Exactly solvable pieces for the mixed-spin (5/2, 1/2) Heisenberg model on the pendant-spin hyperoctagon lattice, J = (1, 1)

Spins 5/2 (A sites) and 1/2 (B sites) sit on the infinite hyperoctagon lattice with one extra site hanging from every site. Its 3D cell has eight sites (A1 to A4, B1 to B4), and A3(0,1,0) is A3 shifted by (0,1,0) cells. Each cell's ten bonds form two symmetry classes:
class 1, J₁ = 1: A1–A2, A1–A3(0,1,0), A1–A4(−1,0,−1), A2–A3, A2–A4(−1,0,0), A3–A4 (making a connected net)
class 2, J₂ = 1: A1–B1, A2–B3, A3–B2, A4–B4 (to the pendant sites, making dimers)
H = Σ J Sᵢ·Sⱼ counts each bond once, with ħ = 1. Bound the ground-state energy per site, e.

Decimal bounds are rounded outwards (lower ones down, upper ones up). Gaps and percentages come from the printed numbers.

Let cₖ be the mean of ⟨S·S⟩ over class k. The classes have 3/4 and 1/2 bonds per site, so e = (3/4)c₁ + (1/2)c₂. An operator inequality on a small piece, averaged over its symmetry copies, constrains c₁ and c₂ in any state. Minimizing e under such constraints gives a lower bound. A piece's sites are numbered as listed, and a sum of spins shares its letter with its quantum number.

Single bonds allow −35/4 ≤ c₁ ≤ 25/4 for spins 5/2 and 5/2 and −7/4 ≤ c₂ ≤ 5/4 for spins 1/2 and 5/2, so e ≥ −119/16, with the optimum c = (−35/4, −7/4).

Stars.
(a) On the four-arm star {A1, B1, A2, A3(0,1,0), A4(−1,0,−1)}, K = S₂+S₃+S₄+S₅ and T = S₁+K give S₁·K = (1/2)T(T+1) − (1/2)K(K+1) − 35/8, with minimum −45/2 at (K, T) = (8, 11/2) (next −20 at (7, 9/2), then −35/2 at (6, 7/2)). Its bonds 1–3, 1–4, 1–5 (class 1) and 1–2 (class 2) give 3c₁ + c₂ ≥ −45/2, which the last optimum's −28 violates.
By c₂ ≥ −7/4 and (a), e = (1/4)c₂ + (1/4)(3c₁ + c₂) ≥ −7/16 − 45/8 = −97/16, now at c = (−83/12, −7/4).

Trial states give upper bounds.
Put A2, A4, B1 and B2 down and A1, A3, B3 and B4 up, reversing with each step along the first, second or third axis. Then 6 of 6 and 4 of 4 bonds are antiparallel, so c = (−25/4, −5/4) and e ≤ −85/16 = −5.3125.
On each antiparallel bond, with i up and j down, now apply exp(−2iθ SˣᵢSʸⱼ), and write s = sin θ, u = cos θ. These gates commute, and a partner of spin S shortens a site's mean spin by u^(2S). Summing 2S over a site's partners gives m = 16 (A1, A2, A3, A4) and 5 (B1, B2, B3, B4). With g = uᵐ⁻¹, a gated bond's ⟨S·S⟩ is multiplied by gᵢgⱼ + s(gᵢ + gⱼ):
  c₁ = −(25/4)u³⁰ − (25/2)su¹⁵
  c₂ = −(5/4)u¹⁹ − (5/4)su⁴ − (5/4)su¹⁵
At s = 0.07, c ≈ (−6.6494, −1.3640) and e ≤ −5.6690.

Each row keeps the pieces above it, except in the last column. Gaps run from the exact fractions above to the −5.6690 of the gated state, relative to its magnitude.
pieces added | inequalities kept for these pieces (the strongest for each left side) | e ≥ | gap | e ≥ from these and single bonds
single bonds | 4 | −7.4375 | 31% | −7.4375
stars | 4 | −6.0625 | 6.9% | −6.0625
Of the inequalities kept in all rows together, three aren't printed above, as no bound in the table needs them.

So −6.0625 ≤ e ≤ −5.6690. The gated state leaves slack 0.3860 in c₂ ≥ −7/4 and 1.1878 in (a). Multiplied by 1/4 and 1/4, that is 25% and 75% of the gap of 0.3935. With e ≤ −5.6690, the inequalities above force −7.442 ≤ c₁ ≤ −6.392; c₂ ≤ −0.176. Separable pairs have c₁ ≥ −25/4, so there are entangled bonds in class 1.

Varying J₂ alone also uses:
  3c₁ ≥ −85/4, from equal weights on the three-arm star {A1, A2, A3(0,1,0), A4(−1,0,−1)}
The bound is then a broken line:
J₂ | optimal c | e ≥
0 to 1/2 | (−85/12, −5/4) | −85/16 − (5/8)J₂
1/2 to 2 | (−83/12, −7/4) | −83/16 − (7/8)J₂